(s + d)⊗h pseudo-Jahn–Teller model with a state-dependent frequency: lowest level of a sector

A level |s⟩ (σz = −1) and five degenerate levels |i⟩ (σz = +1) are mixed by five degenerate vibrations aᵢ. Their number of quanta, N = Σaᵢ†aᵢ, has no cut-off, and in units of one quantum
H = N + 0.25σz − 0.5σzN + 0.4Σᵢ(|s⟩⟨i| + |i⟩⟨s|)(aᵢ + aᵢ†).
Enclose the lowest energy E among the states that H connects to |s⟩ with no quanta.

Bounds are rounded outwards (lower ones down, upper ones up). Gaps, misses and percentage errors come from the printed numbers.

Rotations and reflections leave one state for each N: (Σaᵢ†²)ʲ on the starting state for N = 2j, and Σaᵢ†|i⟩⟨s| on that for N = 2j+1. Raising an |s⟩ state gives Σaᵢaᵢ† = N + 5 as the squared norm, and lowering it gives N. In this chain d(n) = ⟨n|H|n⟩ and β(n) = ⟨n−1|H|n⟩², counting sites from 0.
d(2j) = 2j − 0.25 + 0.5(2j) = 3j − 0.25, β(2j) = 0.16(2j).
d(2j+1) = (2j+1) + 0.25 − 0.5(2j+1) = j + 0.75, β(2j+1) = 0.16(2j+5).
Thus d = −0.25, 0.75, 2.75, 1.75, 5.75, 2.75, 8.75, 3.75, … and β = 0, 0.8, 0.32, 1.12, 0.64, 1.44, 0.96, 1.76, ….

For any weight q > 0, a link can lower the energy by at most qψ(n)² + (β/q)ψ(n−1)², by a completed square. So H ≥ diag R, with R(n) = d(n) − q(n) − β(n+1)/q(n+1) and q(0) = 0. The weights q(2j) = 2j and q(2j+1) = 0.25(2j+5) give
R(2j) = 3j − 0.25 − 2j − 0.64 = j − 0.89,
R(2j+1) = j + 0.75 − 0.25(2j+5) − 0.16 = 0.5j − 0.66.
So R = −0.89, −0.66, 0.11, −0.16, 1.11, … and E ≥ R(0) = −0.89.

Now keep sites 0 to 3 exact. For the tail, q(2j) = 1.25(2j) and q(2j+1) = 0.32(2j+5) give
R(2j) = 3j − 0.25 − 1.25(2j) − 0.5 = 0.5j − 0.75,
R(2j+1) = j + 0.75 − 0.32(2j+5) − 0.128 = 0.36j − 0.978.
Beyond site 3, R(n) ≥ R(5) = −0.258 ≥ x = −0.804, so there the pivots of H − x, eliminated inwards by p(n) = d(n) − x − β(n+1)/p(n+1), are at least q(n). From q(4) = 5, rounding down:
p(3): 2.554 − 0.64/5 → 2.426
p(2): 3.554 − 1.12/2.426 → 3.092
p(1): 1.554 − 0.32/3.092 → 1.45
p(0): 0.554 − 0.8/1.45 → 0.002
All are positive, so E ≥ −0.804. The state ψ = (20, −12, 2, −1) has Σψ² = 549 and Σdψ² = −100 + 108 + 11 + 1.75 = 20.75, and the links subtract 2(240√0.8 + 24√0.32 + 2√1.12) ≥ 460.71, so ⟨H⟩ ≤ (20.75 − 460.71)/549 ≤ −0.801.

The coupling lowers the level by S = d(0) − E ≈ 0.552. Each row is a separate certificate, whose pivots keep more digits than the worked ones.
last site kept | lower (pivots) | upper (chain cut there) | gap/S | time
1 | −0.810 | −0.774 | 0.065 | 3 ms
2 | −0.8026 | −0.7985 | 0.0074 | 5 ms
3 | −0.80223 | −0.80201 | 4.0e-4 | 4 ms
4 | −0.802190 | −0.802176 | 2.5e-5 | 3 ms
5 | −0.80218764 | −0.80218719 | 8.2e-7 | 3 ms
6 | −0.802187555 | −0.802187534 | 3.8e-8 | 3 ms

The bound −0.89 misses by 16% of S, of which 83% is ⟨R⟩ − R(0) and 17% the dropped squares. Uncertified, ⟨N⟩ ≈ 0.296 and ⟨σz⟩ ≈ −0.451.

Second-order perturbation theory about site 0 gives −0.25 − 0.8/1 ≈ −1.050, which is too low by 45% of S. Fourth order adds (0.8/1²)(0.8/1 − 0.32/3) ≈ 0.555, and the sum, −0.495, is too high by 56% of S.

With the couplings scaled by λ, new round weights, and the miss and S taken from each row's upper bound:
λ | bound from the least R | E | its miss/S
0.25 | −0.30000 | [−0.29802, −0.29801] | 4.1%
0.5 | −0.4500 | [−0.4243, −0.4242] | 15%
1.5 | −1.375 | [−1.262, −1.261] | 11%
2 | −1.8500 | [−1.7706, −1.7705] | 5.2%
3 | −3.130 | [−2.923, −2.922] | 7.8%